# A lower bound for every wave function made of electron pairs in fixed orbitals: three C–H σ bonds and one lone pair of vinyl acetate

Vinyl acetate (C₄H₆O₂, SMILES C=COC(C)=O, with its heavy atoms numbered from the left). Bond lengths in Å: C5–H10, C5–H11, C5–H12 1.09. We keep 8 electrons in 7 localized RHF/6-31G* orbitals, and freeze the other 38. Filled in the mean field: 1 = sp(O6), 2 = σ(C5–H10), 3 = σ(C5–H11), 4 = σ(C5–H12). Empty: 5 = σ*(C5–H10), 6 = σ*(C5–H11), 7 = σ*(C5–H12). Only h_pp and the Coulomb and exchange integrals are kept, as no others matter below.

H = Σ h_pq E_pq + ½ Σ (pq|rs) (E_pq E_rs − δ_qr E_ps), where E_pq = a†_p↑ a_q↑ + a†_p↓ a_q↓. It is defined by these rounded integrals, in units of 10 millihartree, with h_pq = h_qp and (pq|rs) = (qp|rs) = (rs|pq). Any others are zero.
h11 = −279, h22 = −332, h33 = −332, h44 = −337, h55 = −246, h66 = −246, h77 = −249
(11|11) = 88, (11|22) = 17, (11|33) = 17, (11|44) = 20, (11|55) = 17, (11|66) = 17, (11|77) = 19, (22|22) = 69, (22|33) = 41, (22|44) = 41, (22|55) = 63, (22|66) = 42, (22|77) = 41, (33|33) = 69, (33|44) = 41, (33|55) = 42, (33|66) = 63, (33|77) = 41, (44|44) = 69, (44|55) = 42, (44|66) = 42, (44|77) = 64, (55|55) = 63, (55|66) = 42, (55|77) = 42, (66|66) = 63, (66|77) = 42, (77|77) = 64
(23|23) = 2, (24|24) = 2, (25|25) = 15, (26|26) = 2, (27|27) = 2, (34|34) = 2, (35|35) = 2, (36|36) = 15, (37|37) = 2, (45|45) = 2, (46|46) = 2, (47|47) = 16, (56|56) = 2, (57|57) = 2, (67|67) = 2

Proved bounds are rounded outwards, the gaps between them come from the printed numbers, and a number after “at most” is rounded up. Means, estimates and other approximate numbers below are rounded one at a time, so a list of them can miss its exact total in the last digit, and one that shows as zero may just be small.

Let E be the lowest energy of 8 electrons among states in which each of these orbitals is either empty or doubly occupied (seniority zero). They include perfect pairing, the antisymmetrized geminal power and pair coupled cluster in these orbitals, so a lower bound on E limits the expectation value of H in any of those wave functions.

## Pairs as hard-core bosons

Let b_p = a_p↓ a_p↑ and N_p = b_p†b_p, which is 0 or 1. The b of different orbitals commute, and b_p b_p† = 1 − N_p. On these states
H = Σ_p (2 h_pp + (pp|pp)) N_p + Σ_{p<q} (4 (pp|qq) − 2 K_pq) N_p N_q + Σ_{p<q} K_pq (b_p†b_q + b_q†b_p),
with K_pq = (pq|pq). Count departures from the mean-field state Φ by x_i = 1 − N_i for its filled orbitals and x_a = N_a for its empty ones. Then the first two sums are
D = −1569 + 254 x1 + 207 x2 + 207 x3 + 205 x4 + 189 x5 + 189 x6 + 186 x7 + 68 x1x2 + 68 x1x3 + 80 x1x4 − 68 x1x5 − 68 x1x6 − 76 x1x7 + 160 x2x3 + 160 x2x4 − 222 x2x5 − 164 x2x6 − 160 x2x7 + 160 x3x4 − 164 x3x5 − 222 x3x6 − 160 x3x7 − 164 x4x5 − 164 x4x6 − 224 x4x7 + 164 x5x6 + 164 x5x7 + 164 x6x7

## A trial state

Moving a pair from i to a raises D by some Δ. If that were the only excitation, it would have the amplitude −t, with t = K/(Δ/2 + √(Δ²/4 + K²)), and would lower the energy by K t. These are the main ones.

| i → a | K | Δ | t | K t |
| --- | --- | --- | --- | --- |
| 2 → 5 | 15 | 174 | 0.0856 | 1.28 |
| 2 → 6 | 2 | 232 | 0.009 | 0.02 |
| 2 → 7 | 2 | 233 | 0.009 | 0.02 |
| 3 → 5 | 2 | 232 | 0.009 | 0.02 |
| 3 → 6 | 15 | 174 | 0.0856 | 1.28 |
| 3 → 7 | 2 | 233 | 0.009 | 0.02 |
| 4 → 5 | 2 | 230 | 0.009 | 0.02 |
| 4 → 6 | 2 | 230 | 0.009 | 0.02 |
| 4 → 7 | 16 | 167 | 0.095 | 1.52 |

Tuning the amplitudes numerically for the lowest energy gives
ψ = exp(−0.09 b5†b2 − 0.01 b6†b2 − 0.01 b7†b2 − 0.01 b5†b3 − 0.09 b6†b3 − 0.01 b7†b3 − 0.01 b5†b4 − 0.01 b6†b4 − 0.09 b7†b4) Φ.
Summing exactly over its 20 configurations gives ⟨x⟩ ≈ (0.000, 0.008, 0.008, 0.008, 0.008, 0.008, 0.008). D has the mean −1564.725 and the hops −8.405, both rounded up, so E ≤ −1573.13.

## A nearly linear bound on D

The squares will need a positive multiple of each x, so first get rid of most of D's products. They are large, but they are nearly those of the square of the total charge. With y_i = −x_i and y_a = x_a, the sum Σ y is zero, so we may subtract (Σ λ_p y_p)(Σ y). That takes λ_p + λ_q from the coefficient of each y_p y_q, and λ_p from that of x_p, as x² = x. If every y_p y_q had the same coefficient, taking each λ to be half of it would remove them all. In general we tune the λ numerically for the best final bound, together with the bounds on the products that remain. That tuning allows the square of any combination of the b, or of the b†, and not only the simpler squares in the next section. Tuning the λ, with general squares and nothing rounded, reaches a lower bound of about −1573.21 (computed, not proved). With
λ = (−12, 80, 80, 80, 84, 84, 80),
D = −1569 + 266 x1 + 127 x2 + 127 x3 + 125 x4 + 105 x5 + 105 x6 + 106 x7 + 12 x1x4 + 4 x1x5 + 4 x1x6 − 8 x1x7 − 58 x2x5 − 58 x3x6 − 64 x4x7 − 4 x5x6
Drop the positive products. Bound each negative one by its own x, using x_p (1 − x_q) ≥ 0:
−8 x1x7 ≥ −8 x1, −58 x2x5 ≥ −19 x2 − 39 x5, −58 x3x6 ≥ −19 x3 − 39 x6, −64 x4x7 ≥ −19 x4 − 45 x7, −4 x5x6 ≥ −4 x6
That leaves
D ≥ −1569 + 258 x1 + 108 x2 + 108 x3 + 106 x4 + 66 x5 + 62 x6 + 61 x7

## Squares that vanish to first order

To first order in its amplitudes, a state like ψ is annihilated by B_i = b_i† + Σ_a t_ia b_a† and by B_a = b_a + Σ_i t_ia b_i. Subtract Σ z_p B_p†B_p from H. That removes the hop between i and a exactly if t_ia = K_ia/(z_i + z_a). The squares of the B also contain z_p x_p + r_p (1 − x_p), where r_p = Σ_q z_q t_pq², which we round up, and the r are what lowers the bound. A hop c between two filled or two empty orbitals becomes a square when |c| (x_p + x_q) is added, so that is taken from the x too. The z should be as large as all this allows. Subtracting μ Σ y trades the filled orbitals' coefficients against the empty ones'. The numerically tuned value μ = −23 leaves room for
z = (234.9, 82, 82, 80.1, 86, 82, 81.1)
B1 = b1†
B2 = b2† + (15/168) b5† + (2/164) b6† + (2/163.1) b7†
B3 = b3† + (2/168) b5† + (15/164) b6† + (2/163.1) b7†
B4 = b4† + (2/166.1) b5† + (2/162.1) b6† + (16/161.2) b7†
B5 = b5 + (15/168) b2 + (2/168) b3 + (2/166.1) b4
B6 = b6 + (2/164) b2 + (15/164) b3 + (2/162.1) b4
B7 = b7 + (2/163.1) b2 + (2/163.1) b3 + (16/161.2) b4

The squares' cross terms also change the hops between two filled or two empty orbitals, to c = K_pq − Σ_s z_s t_ps t_qs. The table below adds up their unrounded sizes for each orbital, and rounds up. The c are about
0.00 for 1–2, 0.00 for 1–3, 0.00 for 1–4, 1.80 for 2–3, 1.80 for 2–4, 1.80 for 3–4, 1.81 for 5–6, 1.80 for 5–7, 1.80 for 6–7

| orbital | coefficient of x, with μ | z | r | sizes of its leftover hops | what is left |
| --- | --- | --- | --- | --- | --- |
| 1 | 235 | 234.9 | 0 | 0 | 0.1 |
| 2 | 85 | 82 | 0.71 | 3.61 | 0.1 |
| 3 | 85 | 82 | 0.711 | 3.61 | 0.101 |
| 4 | 83 | 80.1 | 0.824 | 3.6 | 0.124 |
| 5 | 89 | 86 | 0.677 | 3.62 | 0.057 |
| 6 | 85 | 82 | 0.711 | 3.61 | 0.101 |
| 7 | 84 | 81.1 | 0.814 | 3.61 | 0.104 |

No leftover is negative. Hence E ≥ −1569 − 0.71 − 0.711 − 0.824 − 0.677 − 0.711 − 0.814 = −1573.447.

The lower bound is at most 0.32 below the upper bound. Evaluating each nonnegative part in ψ shows where that slack lies.

| part | slack |
| --- | --- |
| the squares for the filled orbitals | 0.01 |
| the squares for the empty orbitals | 0.01 |
| the squares for the leftover hops | 0.22 |
| the products that were dropped or bounded | 0.07 |
| the leftover terms in x, and rounding | 0.01 |

## Putting the other hops to work

A hop K between two filled or two empty orbitals was paid for by the plain square of b_p + b_q or its adjoint, which doesn't vanish on ψ. Use the square of B_p + B_q instead. It pays for part of the main hops as well, and should win back up to about K Σ_s (t_ps + t_qs)².

| hop | K | estimated gain |
| --- | --- | --- |
| 2–3 | 2 | 0.04 |
| 2–4 | 2 | 0.05 |
| 3–4 | 2 | 0.05 |
| 5–6 | 2 | 0.04 |
| 5–7 | 2 | 0.05 |
| 6–7 | 2 | 0.05 |

Do this for 2–3, 2–4, 3–4, 5–6, 5–7 and 6–7. So subtract Σ Z_pq B_p†B_q, where the matrix Z has z on its diagonal and these K off it, and is positive definite. The amplitudes must now solve Σ_j Z_ij t_ja + Σ_b t_ib Z_ba = K_ia, and r_p = Σ t_pq Z_qs t_sp. With μ = −22, take
z = (235.9, 86.2, 86.2, 84.3, 88.2, 84.3, 83.4)
B1 = b1†
B2 = b2† + 0.0856 b5† + 0.0095 b6† + 0.0094 b7†
B3 = b3† + 0.0093 b5† + 0.0875 b6† + 0.0094 b7†
B4 = b4† + 0.0093 b5† + 0.0095 b6† + 0.095 b7†
B5 = b5 + 0.0856 b2 + 0.0093 b3 + 0.0093 b4
B6 = b6 + 0.0095 b2 + 0.0875 b3 + 0.0095 b4
B7 = b7 + 0.0094 b2 + 0.0094 b3 + 0.095 b4

The squares' cross terms also change the hops between two filled or two empty orbitals, to c = K_pq − Z_pq − Σ t_ps Z_su t_uq. The table below adds up their unrounded sizes for each orbital, and rounds up. The c are about
0.00 for 1–2, 0.00 for 1–3, 0.00 for 1–4, −0.17 for 2–3, −0.17 for 2–4, −0.17 for 3–4, −0.17 for 5–6, −0.17 for 5–7, −0.18 for 6–7

| orbital | coefficient of x, with μ | z | r | sizes of its leftover hops | what is left |
| --- | --- | --- | --- | --- | --- |
| 1 | 236 | 235.9 | 0 | 0 | 0.1 |
| 2 | 86 | 86.2 | 0.669 | 0.34 | 0.129 |
| 3 | 86 | 86.2 | 0.668 | 0.34 | 0.128 |
| 4 | 84 | 84.3 | 0.776 | 0.35 | 0.126 |
| 5 | 88 | 88.2 | 0.654 | 0.34 | 0.114 |
| 6 | 84 | 84.3 | 0.683 | 0.35 | 0.033 |
| 7 | 83 | 83.4 | 0.784 | 0.35 | 0.034 |

No leftover is negative. Rounding the amplitudes leaves hops between filled and empty orbitals whose sizes add up to at most 0.043. Hence E ≥ −1569 − 0.669 − 0.668 − 0.776 − 0.654 − 0.683 − 0.784 − 0.043 = −1573.277.

The lower bound is at most 0.15 below the upper bound. Evaluating each nonnegative part in ψ shows where that slack lies.

| part | slack |
| --- | --- |
| the squares for the filled orbitals | 0.01 |
| the squares for the empty orbitals | 0.01 |
| the squares for the leftover hops | 0.01 |
| the products that were dropped or bounded | 0.07 |
| the leftover terms in x, and rounding | 0.05 |

## Testing a natural-orbital functional

Piris's functional PNOF7 prescribes the means of x_p x_q and b_p†b_q directly, without a wave function. Pair the orbitals as 2–5, 3–6 and 4–7, and let φ_p = √(⟨x_p⟩(1 − ⟨x_p⟩)). The two orbitals of a pair are excited together, with ⟨b_i†b_a⟩ = −φ_i. Orbitals of different pairs are excited independently, and yet have ⟨b_p†b_q⟩ = −φ_p φ_q. With ⟨x⟩ = 0.009, 0.009 and 0.011 for the pairs, which is near its minimum, and 0 for any other orbital, its energy is about −1573.49. That is below the bound, so no paired state has these means, and some part of the proof must be negative for them.

| part | value for PNOF7 |
| --- | --- |
| the squares for the filled orbitals | −0.17 |
| the squares for the empty orbitals | −0.17 |
| the squares for the leftover hops | 0.04 |
| the products that were dropped or bounded | 0.04 |
| the leftover terms in x, and rounding | 0.05 |

## Result

So, rounding outwards, −1573.28 ≤ E ≤ −1573.13 is proved for this Hamiltonian. The window is 0.15 wide (about 1.5 millihartree), against the 4.13 by which the upper bound lies below the mean-field determinant. Diagonalizing in floating point gives E ≈ −1573.16, which isn't part of the proof.

# The same method for 8 electrons in 9 orbitals of lithium acetylide

Lithium acetylide (C₂HLi, SMILES [Li]C#C, with its heavy atoms numbered from the left). It lies along z. Bond lengths in Å: Li–C2 1.84; C2–C3 1.21; C3–H 1.06. We keep 8 electrons in 9 localized RHF/def2-SVP orbitals, and freeze the other 8. Filled in the mean field: 1 = σ(C3–H), 2 = σ(Li–C2), 3 = πx(C2–C3), 4 = πy(C2–C3). Empty: 5 = sp(Li), 6 = σ*(Li–C2), 7 = πx*(C2–C3), 8 = πy*(C2–C3), 9 = σ*(C3–H). Only h_pp and the Coulomb and exchange integrals are kept, as no others matter below.

H = Σ h_pq E_pq + ½ Σ (pq|rs) (E_pq E_rs − δ_qr E_ps), where E_pq = a†_p↑ a_q↑ + a†_p↓ a_q↓. It is defined by these rounded integrals, in millihartree, with h_pq = h_qp and (pq|rs) = (qp|rs) = (rs|pq). Any others are zero.
h11 = −3268, h22 = −2933, h33 = −3054, h44 = −3054, h55 = −1102, h66 = −1709, h77 = −2862, h88 = −2862, h99 = −2311
(11|11) = 705, (11|22) = 221, (11|33) = 370, (11|44) = 370, (11|55) = 106, (11|66) = 182, (11|77) = 397, (11|88) = 397, (11|99) = 663, (22|22) = 596, (22|33) = 376, (22|44) = 376, (22|55) = 187, (22|66) = 353, (22|77) = 433, (22|88) = 433, (22|99) = 220, (33|33) = 459, (33|44) = 421, (33|55) = 139, (33|66) = 262, (33|77) = 474, (33|88) = 440, (33|99) = 366, (44|44) = 459, (44|55) = 139, (44|66) = 262, (44|77) = 440, (44|88) = 474, (44|99) = 366, (55|55) = 299, (55|66) = 188, (55|77) = 143, (55|88) = 143, (55|99) = 104, (66|66) = 266, (66|77) = 284, (66|88) = 284, (66|99) = 180, (77|77) = 523, (77|88) = 481, (77|99) = 391, (88|88) = 523, (88|99) = 391, (99|99) = 681
(12|12) = 1, (13|13) = 20, (14|14) = 20, (16|16) = 3, (17|17) = 31, (18|18) = 31, (19|19) = 156, (23|23) = 24, (24|24) = 24, (25|25) = 2, (26|26) = 64, (27|27) = 46, (28|28) = 46, (29|29) = 2, (34|34) = 19, (36|36) = 8, (37|37) = 130, (38|38) = 13, (39|39) = 13, (46|46) = 8, (47|47) = 13, (48|48) = 130, (49|49) = 13, (56|56) = 10, (67|67) = 11, (68|68) = 11, (69|69) = 2, (78|78) = 21, (79|79) = 22, (89|89) = 22

Let E be the lowest energy of 8 electrons among states in which each of these orbitals is either empty or doubly occupied (seniority zero).

## Pairs as hard-core bosons

On these states
H = Σ_p (2 h_pp + (pp|pp)) N_p + Σ_{p<q} (4 (pp|qq) − 2 K_pq) N_p N_q + Σ_{p<q} K_pq (b_p†b_q + b_q†b_p),
with K_pq = (pq|pq). Count departures from the mean-field state Φ by x_i = 1 − N_i for its filled orbitals and x_a = N_a for its empty ones. Then the first two sums are
D = −14079 + 2069 x1 + 1476 x2 + 1107 x3 + 1107 x4 + 375 x5 + 918 x6 + 1335 x7 + 1335 x8 + 2151 x9 + 882 x1x2 + 1440 x1x3 + 1440 x1x4 − 424 x1x5 − 722 x1x6 − 1526 x1x7 − 1526 x1x8 − 2340 x1x9 + 1456 x2x3 + 1456 x2x4 − 744 x2x5 − 1284 x2x6 − 1640 x2x7 − 1640 x2x8 − 876 x2x9 + 1646 x3x4 − 556 x3x5 − 1032 x3x6 − 1636 x3x7 − 1734 x3x8 − 1438 x3x9 − 556 x4x5 − 1032 x4x6 − 1734 x4x7 − 1636 x4x8 − 1438 x4x9 + 732 x5x6 + 572 x5x7 + 572 x5x8 + 416 x5x9 + 1114 x6x7 + 1114 x6x8 + 716 x6x9 + 1882 x7x8 + 1520 x7x9 + 1520 x8x9

## A trial state

Of the 17 excitations with a nonzero K, we keep only the ten with the largest t.

| i → a | K | Δ | t | K t |
| --- | --- | --- | --- | --- |
| 1 → 7 | 31 | 1878 | 0.017 | 0.5 |
| 1 → 8 | 31 | 1878 | 0.017 | 0.5 |
| 1 → 9 | 156 | 1880 | 0.0824 | 12.9 |
| 2 → 6 | 64 | 1110 | 0.0575 | 3.7 |
| 2 → 7 | 46 | 1171 | 0.039 | 1.8 |
| 2 → 8 | 46 | 1171 | 0.039 | 1.8 |
| 3 → 7 | 130 | 806 | 0.157 | 20.4 |
| 3 → 8 | 13 | 708 | 0.018 | 0.2 |
| 4 → 7 | 13 | 708 | 0.018 | 0.2 |
| 4 → 8 | 130 | 806 | 0.157 | 20.4 |

Tuning the amplitudes numerically for the lowest energy gives
ψ = exp(−0.01 b7†b1 − 0.01 b8†b1 − 0.08 b9†b1 − 0.06 b6†b2 − 0.03 b7†b2 − 0.03 b8†b2 − 0.16 b7†b3 − 0.01 b8†b3 − 0.01 b7†b4 − 0.16 b8†b4) Φ.
Summing exactly over its 41 configurations gives ⟨x⟩ ≈ (0.007, 0.005, 0.025, 0.025, 0.000, 0.004, 0.026, 0.026, 0.006). D has the mean −14020.3 and the hops −119.5, both rounded up, so E ≤ −14139.8.

## A nearly linear bound on D

With y_i = −x_i and y_a = x_a, the sum Σ y is zero, so we may subtract (Σ λ_p y_p)(Σ y). Tuning the λ, with general squares and nothing rounded, reaches a lower bound of about −14145.3 (computed, not proved). With
λ = (585, 633, 823, 823, −267, 173, 941, 941, 579),
D = −14079 + 1484 x1 + 843 x2 + 284 x3 + 284 x4 + 642 x5 + 745 x6 + 394 x7 + 394 x8 + 1572 x9 − 336 x1x2 + 32 x1x3 + 32 x1x4 − 106 x1x5 + 36 x1x6 − 1176 x1x9 − 378 x2x5 − 478 x2x6 − 66 x2x7 − 66 x2x8 + 336 x2x9 − 36 x3x6 + 128 x3x7 + 30 x3x8 − 36 x3x9 − 36 x4x6 + 30 x4x7 + 128 x4x8 − 36 x4x9 + 826 x5x6 − 102 x5x7 − 102 x5x8 + 104 x5x9 − 36 x6x9
Keep each positive product k_ia x_i x_a whose filled and empty orbitals are joined by a hop, and drop the other positive products. Bound each negative one by its own x, using x_p (1 − x_q) ≥ 0:
−336 x1x2 ≥ −235 x1 − 101 x2, −106 x1x5 ≥ −106 x5, −1176 x1x9 ≥ −1176 x9, −378 x2x5 ≥ −378 x5, −478 x2x6 ≥ −478 x6, −66 x2x7 ≥ −66 x2, −66 x2x8 ≥ −66 x2, −36 x3x6 ≥ −36 x6, −36 x3x9 ≥ −36 x9, −36 x4x6 ≥ −36 x6, −36 x4x9 ≥ −36 x9, −102 x5x7 ≥ −102 x5, −102 x5x8 ≥ −102 x5, −36 x6x9 ≥ −36 x6
That leaves
D ≥ −14079 + 1249 x1 + 610 x2 + 284 x3 + 284 x4 − 46 x5 + 159 x6 + 394 x7 + 394 x8 + 324 x9 + 36 x1x6 + 336 x2x9 + 128 x3x7 + 30 x3x8 + 30 x4x7 + 128 x4x8

## Squares that vanish to first order

Subtract Σ z_p B_p†B_p from H. Subtract the square of b_i†b_a + t_ia too, with the weight k_ia, which uses up a kept product and costs k_ia t_ia². That removes the hop between i and a exactly if t_ia = K_ia/(z_i + z_a + k_ia). The numerically tuned value μ = −153 leaves room for
z = (1066, 424, 96, 96, 96, 286, 504, 504, 447)
B1 = b1† + (3/1388) b6† + (31/1570) b7† + (31/1570) b8† + (156/1513) b9†
B2 = b2† + (2/520) b5† + (64/710) b6† + (46/928) b7† + (46/928) b8† + (2/1207) b9†
B3 = b3† + (8/382) b6† + (130/728) b7† + (13/630) b8† + (13/543) b9†
B4 = b4† + (8/382) b6† + (13/630) b7† + (130/728) b8† + (13/543) b9†
B5 = b5 + (2/520) b2
B6 = b6 + (3/1388) b1 + (64/710) b2 + (8/382) b3 + (8/382) b4
B7 = b7 + (31/1570) b1 + (46/928) b2 + (130/728) b3 + (13/630) b4
B8 = b8 + (31/1570) b1 + (46/928) b2 + (13/630) b3 + (130/728) b4
B9 = b9 + (156/1513) b1 + (2/1207) b2 + (13/543) b3 + (13/543) b4

The squares' cross terms also change the hops between two filled or two empty orbitals, to c = K_pq − Σ_s z_s t_ps t_qs. The table below adds up their unrounded sizes for each orbital, and rounds up. The c are about
−0.1 for 1–2, 16.9 for 1–3, 16.9 for 1–4, 18.5 for 2–3, 18.5 for 2–4, 14.9 for 3–4, 9.9 for 5–6, −0.1 for 5–7, −0.1 for 5–8, 0.0 for 5–9, 8.7 for 6–7, 8.7 for 6–8, 1.6 for 6–9, 18.8 for 7–8, 19.3 for 7–9, 19.3 for 8–9

| orbital | coefficient of x, with μ | z | r | sizes of its leftover hops | what is left |
| --- | --- | --- | --- | --- | --- |
| 1 | 1096 | 1066 | 5.15 | 34 | 1.15 |
| 2 | 457 | 424 | 4.81 | 37.1 | 0.71 |
| 3 | 131 | 96 | 16.67 | 50.3 | 1.37 |
| 4 | 131 | 96 | 16.67 | 50.3 | 1.37 |
| 5 | 107 | 96 | 0.01 | 10.1 | 0.91 |
| 6 | 312 | 286 | 3.54 | 28.8 | 0.74 |
| 7 | 547 | 504 | 4.56 | 47 | 0.56 |
| 8 | 547 | 504 | 4.56 | 47 | 0.56 |
| 9 | 477 | 447 | 11.45 | 40.3 | 1.15 |

No leftover is negative. The terms k t² add up to at most 8.19. Hence E ≥ −14079 − 5.15 − 4.81 − 16.67 − 16.67 − 0.01 − 3.54 − 4.56 − 4.56 − 11.45 − 8.19 = −14154.61.

The lower bound is at most 14.9 below the upper bound.

| part | slack |
| --- | --- |
| the squares for the filled orbitals | 1.8 |
| the squares for the empty orbitals | 2.4 |
| the squares for the leftover hops | 6.6 |
| the squares of the b_i†b_a + t | 0.4 |
| the products that were dropped or bounded | 3.5 |
| the leftover terms in x, and rounding | 0.2 |

## Putting the other hops to work

A hop K between two filled or two empty orbitals was paid for by the plain square of b_p + b_q or its adjoint, which doesn't vanish on ψ. Use the square of B_p + B_q instead.

| hop | K | estimated gain |
| --- | --- | --- |
| 1–2 | 1 | 0.0 |
| 1–3 | 20 | 1.2 |
| 1–4 | 20 | 1.2 |
| 2–3 | 24 | 1.7 |
| 2–4 | 24 | 1.7 |
| 3–4 | 19 | 1.6 |
| 5–6 | 10 | 0.1 |
| 6–7 | 11 | 0.7 |
| 6–8 | 11 | 0.7 |
| 6–9 | 2 | 0.0 |
| 7–8 | 21 | 1.9 |
| 7–9 | 22 | 1.3 |
| 8–9 | 22 | 1.3 |

Do this for 1–3, 1–4, 2–3, 2–4, 3–4, 5–6, 6–7, 6–8, 7–8, 7–9 and 8–9, and skip any hop whose estimate is under 5% of the largest. So subtract Σ Z_pq B_p†B_q, where the matrix Z has z on its diagonal and these K off it, and is positive definite. The amplitudes must now solve Σ_j Z_ij t_ja + Σ_b t_ib Z_ba + k_ia t_ia = K_ia, and r_p = Σ t_pq Z_qs t_sp. With μ = −172, take
z = (1076, 433, 117, 117, 125, 327, 563, 563, 499)
B1 = b1† + 0.0016 b6† + 0.0154 b7† + 0.0154 b8† + 0.0983 b9†
B2 = b2† + 0.0022 b5† + 0.0824 b6† + 0.0404 b7† + 0.0404 b8† − 0.0003 b9†
B3 = b3† − 0.0005 b5† + 0.009 b6† + 0.1585 b7† + 0.0071 b8† + 0.0116 b9†
B4 = b4† − 0.0005 b5† + 0.009 b6† + 0.0071 b7† + 0.1585 b8† + 0.0116 b9†
B5 = b5 + 0.0022 b2 − 0.0005 b3 − 0.0005 b4
B6 = b6 + 0.0016 b1 + 0.0824 b2 + 0.009 b3 + 0.009 b4
B7 = b7 + 0.0154 b1 + 0.0404 b2 + 0.1585 b3 + 0.0071 b4
B8 = b8 + 0.0154 b1 + 0.0404 b2 + 0.0071 b3 + 0.1585 b4
B9 = b9 + 0.0983 b1 − 0.0003 b2 + 0.0116 b3 + 0.0116 b4

The squares' cross terms also change the hops between two filled or two empty orbitals, to c = K_pq − Z_pq − Σ t_ps Z_su t_uq. The table below adds up their unrounded sizes for each orbital, and rounds up. The c are about
0.0 for 1–2, −2.4 for 1–3, −2.4 for 1–4, −4.3 for 2–3, −4.3 for 2–4, −2.0 for 3–4, −0.1 for 5–6, 0.0 for 5–7, 0.0 for 5–8, 0.0 for 5–9, −2.0 for 6–7, −2.0 for 6–8, 1.7 for 6–9, −2.1 for 7–8, −2.2 for 7–9, −2.2 for 8–9

| orbital | coefficient of x, with μ | z | r | sizes of its leftover hops | what is left |
| --- | --- | --- | --- | --- | --- |
| 1 | 1077 | 1076 | 5.24 | 5 | 1.24 |
| 2 | 438 | 433 | 4.28 | 8.7 | 0.58 |
| 3 | 112 | 117 | 14.44 | 8.8 | 0.64 |
| 4 | 112 | 117 | 14.44 | 8.8 | 0.64 |
| 5 | 126 | 125 | 0.01 | 0.2 | 0.81 |
| 6 | 331 | 327 | 3.04 | 5.9 | 1.14 |
| 7 | 566 | 563 | 4.38 | 6.5 | 0.88 |
| 8 | 566 | 563 | 4.38 | 6.5 | 0.88 |
| 9 | 496 | 499 | 10.53 | 6.3 | 1.23 |

No leftover is negative. Rounding the amplitudes leaves hops between filled and empty orbitals whose sizes add up to at most 0.5. The terms k t² add up to at most 6.44. Hence E ≥ −14079 − 5.24 − 4.28 − 14.44 − 14.44 − 0.01 − 3.04 − 4.38 − 4.38 − 10.53 − 0.5 − 6.44 = −14146.68.

The lower bound is at most 6.9 below the upper bound.

| part | slack |
| --- | --- |
| the squares for the filled orbitals | 0.9 |
| the squares for the empty orbitals | 0.9 |
| the squares for the leftover hops | 0.8 |
| the squares of the b_i†b_a + t | 0.2 |
| the products that were dropped or bounded | 3.5 |
| the leftover terms in x, and rounding | 0.6 |

## Testing a natural-orbital functional

Piris's functional PNOF7 prescribes the means of x_p x_q and b_p†b_q directly, without a wave function. Pair the orbitals as 1–9, 2–6, 3–7 and 4–8, and let φ_p = √(⟨x_p⟩(1 − ⟨x_p⟩)). With ⟨x⟩ = 0.01, 0.008, 0.034 and 0.034 for the pairs, which is near its minimum, and 0 for any other orbital, its energy is about −14149.6. That is below the bound, so no paired state has these means, and some part of the proof must be negative for them.

| part | value for PNOF7 |
| --- | --- |
| the squares for the filled orbitals | −6.7 |
| the squares for the empty orbitals | −5.4 |
| the squares for the leftover hops | 2.2 |
| the squares of the b_i†b_a + t | 0.5 |
| the products that were dropped or bounded | 5.7 |
| the leftover terms in x, and rounding | 0.7 |
| rounding of the total and of the rows above | 0.1 |

## Result

So, rounding outwards, −14146.7 ≤ E ≤ −14139.8 is proved for this Hamiltonian. The window is 6.9 millihartree wide, against the 60.8 by which the upper bound lies below the mean-field determinant. Diagonalizing in floating point gives E ≈ −14140.1, which isn't part of the proof.